Free energy of a three-state model with exclusions on the square lattice

Each site of the infinite square lattice is in one of the states a, b, c. Nearest neighbours may not form the pairs aa, bb or cc, in either order. The states have activities (1, 2, 2). Bound κ = lim Z^(1/N), where Z sums these weights on a rectangle of N sites with free boundaries. The free energy per site is −kT ln κ.

Bounds are rounded outwards (lower ones down, upper ones up), and the gaps between them come from the printed numbers.

Let λₙ and μₙ be the growth factors of Z per row on an open strip and on a cylinder, with rows of n sites. Building Z column by column instead uses a matrix S that is symmetric, because the weights are mirror symmetric. Rayleigh's principle for S, with half of a strip as trial vector, gives κ^(n−m) ≥ λₙ/λₘ for odd m < n, and tr Sⁿ gives κⁿ ≤ μₙ for even n (Calkin–Wilf).

Each growth factor is the top eigenvalue of a transfer matrix T. Rows equivalent under spatial symmetry or exchanging b with c form one class. Entry (i, j) sums the weights of all rows of class j that can follow one of class i. Rows that are forbidden, or that nothing can follow, are left out.

Strip of 1, on a, b: T = [0 4; 1 2], so λ₁ = 1 + √5 ≈ 3.2361.
Strip of 2, on ab, bc: T = [4 4; 4 4], so λ₂ = 8. Closing it changes nothing, so μ₂ = λ₂.
Strip of 3, on aba, abc, bab, bac, bcb: T = [0 0 8 8 8; 0 4 4 4 8; 4 8 0 0 8; 4 8 0 0 0; 2 8 4 0 8] maps (24, 21, 23, 13, 25) to (488, 428, 464, 264, 508), so 464/23 ≤ λ₃ ≤ 428/21. Numerically, λ₃ ≈ 20.313.
Cylinder of 3, on abc alone: μ₃ = 8.
Strip of 4, on abab, abac, abca, abcb, babc, bacb, bcbc: T = [8 8 0 8 8 8 16; 8 8 0 8 8 8 0; 0 0 0 0 16 16 16; 4 4 0 8 16 8 16; 4 4 4 16 8 0 16; 4 4 4 8 0 8 0; 8 0 4 16 16 0 16] has the characteristic factor x² − 56x + 192, so λ₄ = 28 + 4√37 ≈ 52.331.
Cylinder of 4, on abab, abac, abcb, bcbc: T = [8 8 16 16; 8 8 16 0; 4 4 24 16; 8 0 32 16] has the characteristic factor x³ − 64x² + 768x − 2048, so μ₄ ≈ 49.251.
Cylinder of 6, on ababab, ababac, ababcb, abacbc, abcabc, abcacb, abcbcb, bcbcbc: T = [16 48 48 48 0 0 96 64; 16 48 48 48 0 0 32 0; 8 24 48 32 0 16 128 64; 8 24 32 48 0 16 32 0; 0 0 0 0 32 0 0 0; 0 0 32 32 0 32 128 64; 8 8 64 16 0 32 160 64; 16 0 96 0 0 48 192 64] has the characteristic factor x³ − 432x² + 33792x − 212992, so μ₆ ≈ 332.21.

Each eigenvalue lies between a Rayleigh quotient and the largest ratio (Tv)ᵢ/vᵢ of a positive vector (Collatz–Wielandt), and what follows uses those enclosures unrounded, or the exact values. The table takes the best m, and gives the least gap so far in ln κ over the estimated entropy, Δ ≈ 0.40 per site.
n | m | κ ≥ | κ ≤ | gap/Δ | time
2 | 1 | 2.4721 | 2.8285 | 34% | <0.01 s
3 | 1 | 2.5054 | – | 30% | <0.01 s
4 | 3 | 2.5762 | 2.6492 | 7.0% | <0.01 s
5 | 3 | 2.5872 | – | 5.9% | <0.01 s
6 | 5 | 2.6115 | 2.6317 | 1.9% | 0.01 s
7 | 5 | 2.6153 | – | 1.6% | <0.01 s
8 | 7 | 2.6234 | 2.6292 | 0.55% | 0.07 s
9 | 7 | 2.6246 | – | 0.44% | 0.06 s
10 | 9 | 2.6270 | 2.6288 | 0.17% | 1 s
11 | 9 | 2.6274 | – | 0.13% | 1 s
12 | 11 | 2.62817 | 2.62865 | 0.046% | 11 s

Parity matters here: μ₃^(1/3) = 2.000 is below κ.

Altogether 0.96628 ≤ ln κ ≤ 0.96648. With all weights raised to the powers 1 ∓ 0.05, μ₁₂ gives κ ≤ 2.55526 and κ ≤ 2.70447. As ln κ is convex in that power, chords to κ ≥ 2.62817 bound its slope, the mean log weight per site: 0.5626 ≤ ⟨ln w⟩ ≤ 0.5724. So the entropy has 0.393 ≤ ln κ − ⟨ln w⟩ ≤ 0.404.